Weighted Anderson clusters for a spin-½ Heisenberg strip with five sites, one triangle and two pendant spins per cell

Each cell n ∈ ℤ has spins aₙ, bₙ, cₙ, dₙ and fₙ of length ½ (ħ = 1), and

H = Σₙ [aₙ·cₙ + cₙ·dₙ + aₙ·dₙ + bₙ·cₙ + cₙ·fₙ + 1.5 dₙ·aₙ₊₁].

Bound the ground-state energy per cell, e, by sharing each coupling among its copies in a finite cluster, equally and then optimally.

Gaps come from the printed, rounded bounds.

If the translates of K add up to H, then e is at least K's lowest level. All bounds are verified and rounded outwards. On the consecutive sites a₁, b₁, c₁, d₁, f₁, a₂ (written a₁…a₂), equal shares give

K = a₁·c₁ + c₁·d₁ + a₁·d₁ + b₁·c₁ + c₁·f₁ + (3/2) d₁·a₂.

The sectors of K begin at −2.198 for total spin 0 (5 multiplets), −2.4653 for 1 (9), −1.026 for 2 (5) and 1.625 for 3 (1). So e ≥ −2.466.

On a₁…c₂, equal shares give

K = (1/2) (a₁·c₁ + a₂·c₂ + b₁·c₁ + b₂·c₂) + c₁·d₁ + a₁·d₁ + c₁·f₁ + (3/2) d₁·a₂.

The sectors of K begin at −2.562 for total spin 0 (14 multiplets), −2.586 for 1 (28), −2.044 for 2 (20), −0.876 for 3 (7) and 1.625 for 4 (1). So e ≥ −2.586.

The lowest multiplet has ⟨a₁·c₁⟩ = −0.09 and ⟨a₂·c₂⟩ = −0.18; ⟨b₁·c₁⟩ = −0.25 and ⟨b₂·c₂⟩ = −0.69. To first order, moving part of a positive coupling to a copy with a higher mean raises the level. Optimizing and rounding gives

K = 0.8 a₁·c₁ + 0.2 a₂·c₂ + c₁·d₁ + a₁·d₁ + 0.95 b₁·c₁ + 0.05 b₂·c₂ + c₁·f₁ + 1.5 d₁·a₂.

The sectors of K begin at −2.416 for total spin 0, −2.4425 for 1, −2.368 for 2, −0.966 for 3 and 1.625 for 4. So e ≥ −2.443.

Matrix-product states of bond dimension χ give e ≤ −2.052 (χ = 2), −2.280 (χ = 4), −2.321 (χ = 8) and −2.324 (χ = 16 to 48). For 13 of the 34 clusters tried, picked by their results, the table has the lower bound with equal shares, that level's total spin, and the bound with optimized shares. A gap is the distance to −2.324 as a fraction of |e| ≈ 2.324.

cluster | spins | states | equal shares | total spin | gap | optimized | gap | time
a₁…a₂ | 6 | 64 | −2.466 | 1 | 6.1% | −2.466 | 6.1% | 0.01 s
a₁…b₂ | 7 | 128 | −2.466 | degenerate | 6.1% | −2.466 | 6.1% | 0.01 s
d₁…a₃ | 8 | 256 | −2.402 | degenerate | 3.4% | −2.402 | 3.4% | 0.01 s
a₁…d₂ | 9 | 512 | −2.588 | ½ | 11% | −2.377 | 2.3% | 0.07 s
a₁…f₂ | 10 | 1024 | −2.438 | 0 | 4.9% | −2.376 | 2.2% | 0.1 s
a₁…a₃ | 11 | 2048 | −2.400 | 3/2 | 3.3% | −2.344 | 0.86% | 0.2 s
b₁…b₃ | 11 | 2048 | −2.481 | ½ | 6.8% | −2.393 | 3.0% | 0.09 s
c₁…c₃ | 11 | 2048 | −2.682 | ½ | 15% | −2.389 | 2.8% | 0.06 s
d₁…d₃ | 11 | 2048 | −2.562 | degenerate | 10% | −2.348 | 1.0% | 0.2 s
f₁…f₃ | 11 | 2048 | −2.438 | ½ | 4.9% | −2.376 | 2.2% | 0.2 s
a₁…b₃ | 12 | 4096 | −2.400 | degenerate | 3.3% | −2.344 | 0.86% | 0.2 s
d₁…a₄ | 13 | 8192 | −2.374 | ½ | 2.2% | −2.342 | 0.77% | 0.6 s
a₁…d₃ | 14 | 16384 | −2.478 | 1 | 6.6% | −2.336 | 0.52% | 3 s

So −2.336 ≤ e ≤ −2.324. The lower bound comes from the row a₁…d₃, by a separate certificate that is not printed. Optimized, a₁…a₃ already beats the −2.374 of 13 spins with equal shares. The cluster b₁…b₃, which cuts a₁·c₁, a₁·d₁ on the left and a₃·c₃, a₃·d₃, b₃·c₃ on the right, leaves an optimized gap of 0.069, which is 3.5 times the 0.020 of a₁…a₃, which cuts d₀·a₁ on the left and a₃·c₃, a₃·d₃ on the right. On a₁…a₃ optimizing gains 0.056. With the rest kept equal, reweighting aₙ·cₙ, cₙ·dₙ, aₙ·dₙ, bₙ·cₙ and cₙ·fₙ alone recovers 57% of the unrounded gain; dₙ·aₙ₊₁ alone, 21% (separate gains need not add up).

On a₁…d₃, the rounded shares below, listed from left to right, prove e ≥ −2.339. This cluster's −2.336 in the table above uses the shares before rounding. At the optimum, some state of the lowest level gives all copies of a term one mean. The means are uncertified.

term | copies' means at equal shares | new shares | common mean at the optimum | trial state
aₙ·cₙ | −0.27, −0.10, −0.04 | 0.09, 0.71, 0.2 | −0.131 | −0.134
cₙ·dₙ | −0.03, −0.09, −0.39 | 0.29, 0.66, 0.05 | −0.127 | −0.134
aₙ·dₙ | −0.16, −0.09, −0.12 | 0.23, 0.58, 0.19 | −0.138 | −0.108
bₙ·cₙ | −0.34, −0.34, −0.58 | 0.1, 0.9, 0 | −0.476 | −0.473
cₙ·fₙ | −0.56, −0.61 | 0.1, 0.9 | −0.476 | −0.473
dₙ·aₙ₊₁ | −0.69, −0.70 | 0.8, 0.7 | −0.659 | −0.668

Periodic rings have the uncertified energies per cell −2.3733 for 2 cells (below [−2.336, −2.324]) and −2.3295 for 3 (inside).

With coupling J on dₙ·aₙ₊₁, the cluster a₁…c₂ has these rounded best shares. The upper bounds use χ ≤ 16.

J | equal-share bound | shares of aₙ·cₙ | bₙ·cₙ | e ≥ | e ≤
0.375 | −2.133 | 1, 0 | 1, 0 | −1.806 | −1.769
0.75 | −2.225 | 1, 0 | 1, 0 | −1.978 | −1.859
2.25 | −3.081 | 0.75, 0.25 | 1, 0 | −2.955 | −2.840
3 | −3.611 | 0.5, 0.5 | 1, 0 | −3.478 | −3.374